The monomer–dimer gas on the simple cubic lattice

The infinite simple cubic lattice has a site at each integer (r₁,r₂,r₃). Bonds join sites that differ by (1,0,0), (0,1,0) or (0,0,1). Dimers cover bonds, no two sharing a site, with activity z = 1. Bound the pressure p = lim (ln Z)/N per site.

Bounds are rounded outwards (lower ones down, upper ones up). Gaps and percentages come from the printed numbers.

By Heilmann–Lieb the matching polynomial's roots are real, with squares x ≤ 4(6 − 1) = 20. So p is the mean of g(x) = ½ ln(1 + x), whose derivatives alternate in sign. By Godsil, ⟨xᵏ⟩ counts closed walks of length 2k on the tree of self-avoiding paths.

From any site, the paths of 1, 2, … steps number 6, 30, 150, 726, 3534, and the closed walks of 2, 4, … steps 6, 6² + 6×5 = 66, 6³ + 2×6×30 + 6×5² + 150 = 876, then 12762 and 196596.
With three rings of 4 bonds per cell, the mean first departs from that on the tree of all non-reversing paths at k = 4: 12786 − 8×3 = 12762.

For k = 0, 1, …, the moments mₖ = ⟨xᵏ⟩ begin 1, 6, 66, 876, 12762, 196596, 3143292, 51609144. The means of (20 − x)xᵏ begin 14, 54, 444, 4758, 58644, 788628.

A Gauss, Radau or Lobatto rule replaces the spectrum by a few weighted nodes with the same moments up to order K, fixing none, one or both ends of x's range as nodes. The others are the roots of a polynomial that is orthogonal under the weight which vanishes at those ends. The rule integrates a Hermite interpolant of g, whose remainder has one sign, so rules with a node at 0 give lower bounds and the others upper bounds.
K = 1: Lobatto gives (7/10) g(0) + (3/10) g(20), so p ≥ 0.456.
   Gauss gives g(6), so p ≤ 0.973.
K = 2: Radau gives (5/11) g(0) + (6/11) g(11), so p ≥ 0.677.
   Radau gives (98/113) g(27/7) + (15/113) g(20) ≈ 0.6853 + 0.2021, so p ≤ 0.888.
K = 3: Lobatto gives (55/148) g(0) + 0.5576 g(74/9) + (15/212) g(20) ≈ 0 + 0.619 + 0.108, so p ≥ 0.727.
   Gauss, from the roots of x² − 16x + 30, gives 0.6715 g(8 − √34) + 0.3285 g(8 + √34) ≈ 0.3873 + 0.4429, so p ≤ 0.831.
K = 4: Radau, from the roots of 25x² − 521x + 2081, gives (605/2081) g(0) + 0.49277 g(5.3865) + 0.21650 g(15.454) ≈ 0 + 0.457 + 0.303, so p ≥ 0.760.
   Radau, from the roots of 25x² − 323x + 453, gives 0.5842 g(1.601) + 0.37443 g(11.32) + (5/121) g(20) ≈ 0.2792 + 0.4701 + 0.0629, so p ≤ 0.813.
K = 5: Lobatto, from the roots of 1661x² − 29284x + 94427, gives 0.25317 g(0) + 0.45588 g(4.248) + 0.26529 g(13.38) + 0.025659 g(20) ≈ 0 + 0.3779 + 0.3536 + 0.0391, so p ≥ 0.770.
   Gauss, from the roots of 605x³ − 15570x² + 97749x − 88854, gives 0.4846 g(1.090) + 0.3639 g(8.181) + 0.1515 g(16.46) ≈ 0.179 + 0.403 + 0.217, so p ≤ 0.799.
K = 6: Radau, from the roots of 14809x³ − 452251x² + 3875090x − 8096087, gives 0.2126 g(0) + 0.39932 g(3.092) + 0.27651 g(10.33) + 0.11154 g(17.12) ≈ 0 + 0.2813 + 0.3356 + 0.1616, so p ≥ 0.778.
   Radau, from the roots of 239063x³ − 5369947x² + 28515590x − 20931939, gives 0.4343 g(0.8715) + 0.35405 g(6.7856) + 0.1952 g(14.81) + 0.01645 g(20) ≈ 0.1361 + 0.3633 + 0.2694 + 0.0250, so p ≤ 0.794.

Gaps are relative to the last row's midpoint, p ≈ 0.786, and K = 9 is skipped.
K | p ≥ | p ≤ | gap/p
6 | 0.778 | 0.794 | 2.0%
7 | 0.7813 | 0.7900 | 1.1%
8 | 0.7836 | 0.7886 | 0.64%
10 | 0.7851 | 0.7869 | 0.23%
11 | 0.78545 | 0.78642 | 0.12%
These rules and 11 exact moments took 2 s. The Mayer series begins 3 − 33/2 + 146 − 6381/4 ≈ −1463, with growing terms. Over a range of z, K = 8 gives:
z | p ≥ | p ≤
1/4 | 0.383806 | 0.383897
1/2 | 0.56543 | 0.56634
1 | 0.7836 | 0.7886
2 | 1.029 | 1.047
4 | 1.294 | 1.335
10 | 1.660 | 1.750

The covered share of the sites is ρ = ⟨zx/(1 + zx)⟩. Its derivatives in x alternate too, and the rules without the top node are Padé approximants. These are the first few.
ρ ≤ 6z/(1 + 6z) ≤ 0.8572
ρ ≥ 6z/(1 + 11z) = 0.5000
ρ ≤ (6z + 30z²)/(1 + 16z + 30z²) ≤ 0.7660
ρ ≥ (150z + 1476z²)/(25 + 521z + 2081z²) ≥ 0.6189
ρ ≤ (3630z + 53490z² + 88854z³)/(605 + 15570z + 97749z² + 88854z³) ≤ 0.7199
K = 11 gives 0.6816 ≤ ρ ≤ 0.6869. The Bethe approximation, which ignores rings, gives p ≈ 0.78499, and that lies 0.059% of p below the lower bound. As z → ∞, the upper rule for ½⟨ln x⟩ puts the entropy of close-packed dimers at most 0.5350 per site, where the Brègman–Kahn–Lovász bound ln(6!)/12 is 0.5483.